Three qubits on a chain with XY exchange, and one mode with bond coupling

With Pauli matrices X, Y, Z and an untruncated oscillator a, in units of a's quantum,
H = −0.5(X₁X₂ + Y₁Y₂ + X₂X₃ + Y₂Y₃) + a†a + 0.25(X₁X₂ + Y₁Y₂ − X₂X₃ − Y₂Y₃)(a + a†).
Bound the ground energy E from below, by sums of squares and by constraints on the ground state's moments.

Bounds are rounded outwards (lower ones down, upper ones up). Gaps and percentages come from the printed numbers.

H is real and commutes with X₁X₂X₃, Y₁Y₂Y₃ and the relabelling (3 → 1, 1 → 3, a → −a). A Ritz state with up to 8 quanta gives E ≤ −1.53518857, which is S ≈ 0.121 below the uncoupled level at −1.414. Dropping the square A†A with A = 0.25(X₁X₂ + Y₁Y₂ − X₂X₃ − Y₂Y₃) + a leaves −0.25 − 0.5(X₁X₂ + Y₁Y₂ + X₂X₃ + Y₂Y₃) + 0.125(Z₁Z₂ + X₁X₃ + Y₁Y₃ + Z₂Z₃), so E ≥ −1.6862, a gap of 1.2 S.

Any other squares A†A may be dropped too, if what remains acts on the qubits alone. Letting A combine a, a† and qubit operators of the same symmetry gives −1.5379, closing 98% of that gap. Further terms in A, the best pair first, with the runners-up in brackets:
X₁X₃a and X₁X₃a†: −1.53557, 99.7% closed (in their place, the pair with Y₁Y₃a would reach about −1.53557 and that with Z₁Z₃a −1.53594).

Pruned and rounded, such a certificate is H = R + Σ Qᵢⱼvᵢ†vⱼ, with Q positive semidefinite and given by its lower triangle:
v = (X₁X₂ − X₂X₃, Y₁Y₂ − Y₂Y₃, i(X₁Z₂Y₃ − Y₁Z₂X₃), a, a†),
Q = [0.102; 0.102, 0.102; −0.12, −0.12, 0.164; 0.184, 0.184, −0.101, 0.932; 0.066, 0.066, −0.101, 0, 0.068].
Expanding reproduces H's terms with oscillators, here up to adjoints and relabelling:
X₁X₂a: 0.184 + 0.066 = 0.25
Y₁Y₂a: 0.184 + 0.066 = 0.25
a†a: 0.932 + 0.068 = 1
iX₁Z₂Y₃a: 0.101 − 0.101 = 0
What remains is R = −0.804 − 0.26(X₁X₂ + Y₁Y₂ + X₂X₃ + Y₂Y₃) + 0.204(Z₁Z₂ + X₁X₃ + Y₁Y₃ + Z₂Z₃) + 0.328Z₁Z₃, whose lowest eigenvalue gives E ≥ −1.544. This short version closes 94% of the first gap.

Allowing every A that is linear in the oscillator is the same as minimizing ⟨H⟩ over moments of degree 2 with all ⟨A†A⟩ ≥ 0, and gives −1.535201. An eigenstate also has ⟨[H, O]⟩ = 0.
A ground state has ⟨O†[H, O]⟩ ≥ 0 as well, since O cannot lower its energy. One case limits the fourth moment:
O = a²: ⟨0.5(X₁X₂a†²a + Y₁Y₂a†²a − X₂X₃a†²a − Y₂Y₃a†²a) + 2a†²a²⟩ ≤ 0.

In the table O runs over the products whose commutator fits the degree, and ⟨Oᵢ†[H, Oⱼ]⟩ is a positive matrix. A row keeps the bound from a subset of its constraints if that came out higher.
constraints | moments | lower bound | gap/S | time
degree 2: squares | 29 | −1.535201 | 1.0e-4 | 20 ms
and [H, O] | 29 | −1.5351962 | 6.3e-5 | 20 ms
and O†[H, O] | 29 | −1.5351962 | 6.3e-5 | 60 ms
degree 4: squares alone | 68 | −1.535201 | 1.0e-4 | 50 ms
and O†[H, O] for O = a² | 68 | −1.5351898 | 1.0e-5 | 50 ms
and [H, O] | 68 | −1.53518915 | 4.8e-6 | 50 ms
and O†[H, O] | 68 | −1.53518868* | 9.1e-7 | 0.3 s
*Proved, but the solver was too inaccurate to tell whether these constraints give more.
Squares of degree 4 alone gain nothing, as their quartic terms cannot cancel. The solver's residuals are bounded with the ground state's ‖aᵏψ‖ ≤ 1, which follows from taking those powers for O. Maximizing ⟨H⟩ under the last row's constraints gives E ≤ −1.5351884 with no trial state.

With ⟨H⟩ held below the Ritz bound, the sixth row encloses these moments of the equal mixture of ground states:
moment | first row's optimum (uncertified) | proved
⟨X₁X₂⟩ | 0.664 | [0.6636, 0.6637]
⟨Y₁Y₂⟩ | 0.664 | [0.6636, 0.6637]
⟨X₁X₂a⟩ | −0.142 | [−0.1419, −0.1418]
⟨Y₁Y₂a⟩ | −0.142 | [−0.1419, −0.1418]
⟨a²⟩ | 0.142 | [0.1418, 0.1419]
⟨a†a⟩ | 0.076 | [0.0757, 0.0758]